Two-sided bounds for a Dirac particle in an inverse square root

In the continuum in three dimensions (ħ = c = 1, unit mass), the radial Dirac equations are G′ + κG/r = (1 + E − V)F and F′ − κF/r = (1 − E + V)G, with V = −0.8/√r. Bound the lowest level above −1 for κ = −1 (1s1/2), κ = −2 (2p3/2) and κ = 1 (2p1/2). Errors are relative to the binding energy 1 − E.

Bounds are rounded outwards (lower ones down, upper ones up). Errors come from the printed numbers.

Eliminating F shows that Q = ∫[(G′ + κG/r)²/(1 + E − V) + (1 − E + V)G²] dr vanishes on an eigenfunction. Its denominator is positive for E > −1, as V ≤ 0. Completing the square with any guess y(r) for −F/G gives Q ≥ ∫(1 + y²)(L − E)G² dr, where L = V + (1 − y² + y′ − 2κy/r)/(1 + y²). So E ≥ inf L. Since Q falls as E rises, any G with Q < 0 at a trial energy under 1 puts a level below it (Talman's minimax). Averages are taken in G². From a simple start, and with coefficients from convex optimization, each step adds the term that does best and can be rounded and proved in interval arithmetic, with near ties going to the shorter formula. A few of the others, picked by rank, are compared with it, using unrounded and uncertified optima. The tables give L at a few radii, the lower bound's error, and the time to round and prove it. Errors are measured from the middle of a validated node count's interval.

Take κ = −1 (1s1/2).
1. With y = 0.28, L = V + (0.9216 + 0.56/r)/1.0784 ≥ 0.546, tightest at r ≈ 1.7.
2. Adding r/(2 + r) removes 94% of the error. That gain would be 95% as large with e^(−0.5r) and 49% with r/√(100 + r²). With y = 0.128 + 0.268r/(2 + r), y′ + 2y/r = 0.256/r + 0.536(3 + r)/(2 + r)² and L ≥ 0.5815, tightest at r ≈ 0.89 and 3.3.
3. Adding r e^(−5r) removes 57% of the error. That gain would be 95% as large with r/(0.01 + r²) and 3.3% with 1/√r. With y = 0.125 + 0.2698r/(2 + r) − 0.16r e^(−5r), y′ + 2y/r = 0.25/r + 0.5396(3 + r)/(2 + r)² + 0.16(5r − 3)e^(−5r) and L ≥ 0.58268, tightest at r ≈ 1.3 and 3.0.
4. Adding r/√(0.04 + r²) removes 48% of the error. That gain would be 91% as large with e^(−10r) and 13% with 1/(5 + r). With y = 0.054 + 0.272r/(2 + r) − 0.12r e^(−5r) + 0.06943r/√(0.04 + r²), y′ + 2y/r = 0.108/r + 0.544(3 + r)/(2 + r)² + 0.12(5r − 3)e^(−5r) + 0.34715(3 + 50r²)/(1 + 25r²)^(3/2) and L ≥ 0.58311, tightest at r ≈ 0.39, 1.0 and 3.2.
A node count gives 0.583569 < E < 0.583570.
step | L(0.4) | L(1.2) | L(2.3) | L(4) | L(7) | error | time
1 | 0.888 | 0.557 | 0.553 | 0.584 | 0.626 | 9.0% | 10 ms
2 | 0.6059 | 0.5821 | 0.5821 | 0.5818 | 0.5866 | 0.50% | 0.1 s
3 | 0.58285 | 0.58272 | 0.58282 | 0.58311 | 0.58801 | 0.21% | 0.2 s
4 | 0.58314 | 0.58319 | 0.58341 | 0.58338 | 0.58797 | 0.11% | 0.5 s
G = r e^(−0.57r) has ⟨V⟩ ≈ −0.5677389 and ⟨0.57²/(1.58442 − V)⟩ ≈ 0.1521559, whose sum is below −0.41558, so E ≤ 0.58442 (0.20%). G = r^1.08 e^(−0.609r) has ⟨V⟩ ≈ −0.5672387 and ⟨(0.08/r − 0.609)²/(1.5838 − V)⟩ ≈ 0.1510381, whose sum is below −0.4162, so E ≤ 0.5838 (0.055%). The Schrödinger equation gives about 0.59013, rest mass included, which these bounds exclude even without the node count.

Take κ = −2 (2p3/2).
1. With y = 0.22, L = V + (0.9516 + 0.88/r)/1.0484 ≥ 0.717, tightest at r ≈ 4.4.
2. Adding 1/(5 + r) removes 96% of the error. That gain would be 97% as large with e^(−0.2r). With y = 0.318 − 1.031/(5 + r), y′ + 4y/r = 1.272/r − 1.031(20 + 3r)/(r(5 + r)²) and L ≥ 0.72803, tightest at r ≈ 3.3 and 7.6.
3. Adding r e^(−2r) removes 67% of the error. That gain would be 90% as large with r/(0.04 + r²). With y = 0.319 − 1.0492/(5 + r) − 0.079r e^(−2r), y′ + 4y/r = 1.276/r − 1.0492(20 + 3r)/(r(5 + r)²) + 0.079(2r − 5)e^(−2r) and L ≥ 0.7283, tightest at r ≈ 3.5 and 8.2.
A node count gives 0.7284352 < E < 0.7284353.
step | L(2) | L(3.2) | L(5.2) | L(7.8) | L(10) | error | time
1 | 0.762 | 0.723 | 0.718 | 0.729 | 0.739 | 4.2% | 20 ms
2 | 0.72988 | 0.72804 | 0.72812 | 0.72803 | 0.72821 | 0.15% | 0.1 s
3 | 0.72911 | 0.72833 | 0.72841 | 0.72832 | 0.72840 | 0.050% | 0.3 s
G = r² e^(−0.45r) has ⟨V⟩ = −21√10 √π/320 ≈ −0.3678275 and ⟨0.45²/(1.72894 − V)⟩ ≈ 0.0967585, whose sum is below −0.27106, so E ≤ 0.72894 (0.19%). G = r^2.26 e^(−0.504r) has ⟨V⟩ ≈ −0.36750633 and ⟨(0.26/r − 0.504)²/(1.72849 − V)⟩ ≈ 0.09599555, whose sum is below −0.27151, so E ≤ 0.72849 (0.020%).

Take κ = 1 (2p1/2).
1. With y = −0.3, L = V + (0.91 + 0.6/r)/1.09 ≥ 0.544, tightest at r ≈ 1.9.
2. Adding r/(0.5 + r) removes 98% of the error. That gain would be 96% as large with 1/(0.2 + r). With y = −3.25 + 3.518r/(0.5 + r), y′ − 2y/r = 6.5/r − 7.036(1 + 4r)/(1 + 2r)² and L ≥ 0.7155, tightest at r ≈ 5.2.
3. Adding r/(25 + r²) removes 56% of the error. That gain would be 77% as large with r e^(−0.2r). With y = −3.315 + 3.63r/(0.5 + r) − 0.36r/(25 + r²), y′ − 2y/r = 6.63/r − 7.26(1 + 4r)/(1 + 2r)² + 0.36(25 + 3r²)/(25 + r²)² and L ≥ 0.7171, tightest at r ≈ 1.5, 4.1 and 9.0.
A node count gives 0.718365 < E < 0.718366.
step | L(1) | L(2.7) | L(4.6) | L(7.2) | L(10) | error | time
1 | 0.585 | 0.552 | 0.582 | 0.613 | 0.637 | 62% | 20 ms
2 | 0.7248 | 0.7186 | 0.7157 | 0.7174 | 0.7229 | 1.0% | 0.1 s
3 | 0.7255 | 0.7177 | 0.7172 | 0.7173 | 0.7172 | 0.45% | 0.3 s
G = r² e^(−0.49r) has ⟨V⟩ = −49√2 √π/320 ≈ −0.3838275 and ⟨(3/r − 0.49)²/(1.71849 − V)⟩ ≈ 0.1023119, whose sum is below −0.28151, so E ≤ 0.71849 (0.044%).

Without the node counts, the best bounds above put E(−2) − E(−1) between 0.14450 and 0.14538, and E(1) − E(−2) between −0.0114 and −0.0098, which fixes the sign of this spin–orbit splitting.